The anatomy of a DQG certificate for TeF at 3.3 Å, (9e, 6o)

The bond is stretched from 1.94 to 3.3 Å. H is the Coulomb Hamiltonian of 9 electrons in the 6 natural orbitals of a ²B₂ CASSCF/def2-SVP (core potential on Te) solution, with 12 inner orbitals (6 a₁, 1 a₂, 3 b₁, 2 b₂) kept full. This finite model is defined by its integrals in double precision, and its lower bounds say nothing about the continuum.

Orbitals (C2v labels; main atomic weights):
1 (a₁): mainly s (σ); Te 5s 75%, F 2s 23%
2 (b₂): F 2pπ
3 (b₁): π*; Te 5p 63%, F 2p 37%
4 (a₁): σ; F 2p 54%, Te 5p 46%
5 (b₂): Te 5pπ
6 (a₁): σ*; Te 5p 54%, F 2p 46%

The determinant Φ with occupations |222210⟩ and unpaired spins up lies at −366.0859 hartree. E is H's lowest doublet eigenvalue, in millihartree (mEh) from there, and −E will be called the correlation energy. Which spin and symmetry blocks of the D, Q and G conditions carry the lower bound, and which squares hold its slack?

Energy bounds are rounded outwards (lower ones down, upper ones up). The gaps and percentages that follow come from the printed numbers, except the channels' shares in Φ and Ψ, which are rounded to add up to 100%.

⟨H⟩ is linear in the one- and two-electron density matrices (the moments), so its minimum under conditions that every state obeys is a lower bound, here certified in interval arithmetic. The minimizing moments are called the optimum. With annihilators a, occupations n = a†a and their total N, ⟨B†B⟩ ≥ 0 for any linear combination B of monomials aa (D), a†a† (Q) or a†a (G). For aaa (T1) or a†aa (T2), the three-electron terms cancel in ⟨B†B + BB†⟩ ≥ 0. T2′ is ⟨B†B + CC†⟩ ≥ 0, where C is of type a†aa and B adds single annihilators to it. The moments are averaged over the doublet (Φ's and Ψ's below, too), and obey the sum rules ⟨S²⟩ = 3/4 and ⟨X(N − 9)⟩ = 0 for X = 1 or a†a. So the 9 electrons form 12 singlet and 24 triplet pairs, and the 3 holes 3/2 and 3/2. The singlet operators are P(p,q) = (a_p↑a_q↓ + a_q↑a_p↓)/√2, P(p,p) = a_p↑a_p↓ and C(p,q) = (a†_p↑a_q↑ + a†_p↓a_q↓)/√2, and the triplets are represented by R(p,q) = a_p↑a_q↑ and M(p,q) = a†_p↑a_q↓. Each condition thus splits into a singlet and a triplet channel, which are matrices with a row for each operator.

Full CI (22 ²B₂ functions) gives a state Ψ with the leading weights |222210⟩ 0.520, |222012⟩ 0.292, |222111⟩ 0.187 and occupations 2.000, 2.000, 2.000, 1.229, 1.000, 0.772. With such a weight, Φ may lie well above the Hartree–Fock determinant, which would make relative gaps look smaller. Ψ proves E ≤ −189.8081 and is numerically exact, so a lower bound's gap to that is its own slack. DQG gives E ≥ −191.275 in 0.07 s, a gap of 1.4669 mEh, or 0.77% of the correlation energy.

The multipliers found write H − L = Σ w B†B, with L the bound and w ≥ 0 in mEh, up to the sum rules and the spin average. So in Φ the squares add up to −L = 191.275 mEh. These are the largest, with the leading terms of each normalized B (all such details are uncertified).
block | terms of B that annihilate Φ | its other terms | w | ⟨B†B⟩ in Φ | product
G singlet A₁ | 0.55 C(4,6) + 0.30 C(1,4) + … | 0.50 C(5,5) + 0.42 C(6,4) − 0.39 C(2,2) + 0.16 C(1,1) + … | 594 | 0.17 | 101
Q singlet A₁ | 0.69 P†(4,6) + 0.45 P†(1,1) − 0.41 P†(4,4) + … | −0.29 P†(6,6) | 304 | 0.086 | 26.1
Q singlet A₁ | 0.77 P†(2,2) + 0.43 P†(1,1) + 0.26 P†(4,4) + … | 0.21 P†(6,6) | 502 | 0.045 | 22.6
Q singlet A₁ | 0.62 P†(2,2) − 0.57 P†(1,1) − 0.36 P†(1,4) + … | −0.20 P†(6,6) | 388 | 0.039 | 15.1
That is 86% of the sum.

In Ψ they add up to the gap, and the bound would be exact if every B annihilated Ψ. These are the largest there.
block | terms of B that annihilate Φ | its other terms | w | ⟨B†B⟩ in Ψ | product
G triplet A₁ | 0.82 M(1,4) − 0.46 M(1,6) + 0.29 M(1,1) + … | −0.07 M(6,4) − 0.01 M(5,5) + … | 575 | 0.0011 | 0.633
G triplet A₁ | 0.87 M(3,3) + 0.32 M(1,1) + 0.24 M(4,6) + … | −0.17 M(6,4) + … | 85.1 | 0.0050 | 0.426
G singlet B₂ | 0.76 C(5,6) + 0.20 C(4,5) + 0.16 C(2,4) + … | 0.58 C(5,4) + 0.15 C(6,5) | 34.8 | 0.0060 | 0.209
Q singlet B₂ | 0.79 P†(4,5) + … | 0.60 P†(5,6) | 11.5 | 0.0058 | 0.0667
That is 91% of the sum.

Each channel's share of those two sums, over all its squares before rounding, and the bound without it:
channel | rows | in Φ | in Ψ | E ≥ without it | factor on the gap
D singlet | 21 | < 1% | 1% | −191.291 | ×1.01
D triplet | 15 | < 1% | < 1% | −191.275 | ×1.00
Q singlet | 21 | 37% | 6% | −255.0 | ×44.4
Q triplet | 15 | < 1% | 2% | −193.30 | ×2.38
G singlet | 36 | 60% | 17% | −319.5 | ×88.4
G triplet | 36 | 3% | 74% | −191.405 | ×1.09

Without the Q singlet, the optimum violates Q, for example on orbital 2 [F 2pπ]. For B = a†₂↑a†₂↓, B†B = (1−n₂↑)(1−n₂↓) = 1 − n₂↑ − n₂↓ + n₂↑n₂↓ has the rounded mean 0.000 in Ψ, but −0.121 in that optimum.

Without the Q triplet, the optimum violates Q, for example on orbitals 2 [F 2pπ] and 4 [σ]. For B = a†₂↑a†₄↑, B†B = (1−n₂↑)(1−n₄↑) = 1 − n₂↑ − n₄↑ + n₂↑n₄↑ has the rounded mean 0.000 in Ψ, but −0.021 in that optimum.

Without the G triplet, the optimum violates G, for example on orbitals 2 [F 2pπ], 4 [σ] and 5 [Te 5pπ]. Take B₁ = a†₄↑a₄↓ and B₂ = a†₂↑a₅↓.
rounded mean of | Ψ | optimum
B₁†B₁ = (1−n₄↑)n₄↓ = n₄↓ − n₄↑n₄↓ | 0.094 | 0.001
B₂†B₂ = (1−n₂↑)n₅↓ = n₅↓ − n₂↑n₅↓ | 0.000 | 0.000
B₁†B₂ = a†₄↓a₄↑a†₂↑a₅↓ = −a†₂↑a†₄↓a₅↓a₄↑ | −0.002 | −0.005
For B = B₁ + B₂, the last column gives ⟨B†B⟩ = 0.001 + 0.000 − 2×0.005 = −0.009, against 0.090 in Ψ.

Dropping a single symmetry block of G gives these lower bounds, and factors on the gap.
symmetry | rows | singlet | triplet
A₁ | 14 | −319.4 (×88.3) | −191.404 (×1.09)
A₂ | 4 | −191.275 (×1.00) | −191.275 (×1.00)
B₁ | 6 | −191.275 (×1.00) | −191.275 (×1.00)
B₂ | 12 | −191.441 (×1.11) | −191.275 (×1.00)

Adding three-index channels to DQG, one at a time:
added | rows | E ≥ | gap closed | seconds
T1 doublet | 70 | −189.8828 | 95% | 0.1
T1 quartet | 20 | −191.275 | 0% | 0.07
T2′ doublet | 222 | −189.8088 | 99.95% | 0.3
T2′ quartet | 90 | −189.8570 | 97% | 0.1
all four | 402 | −189.8088 | 99.95% | 0.4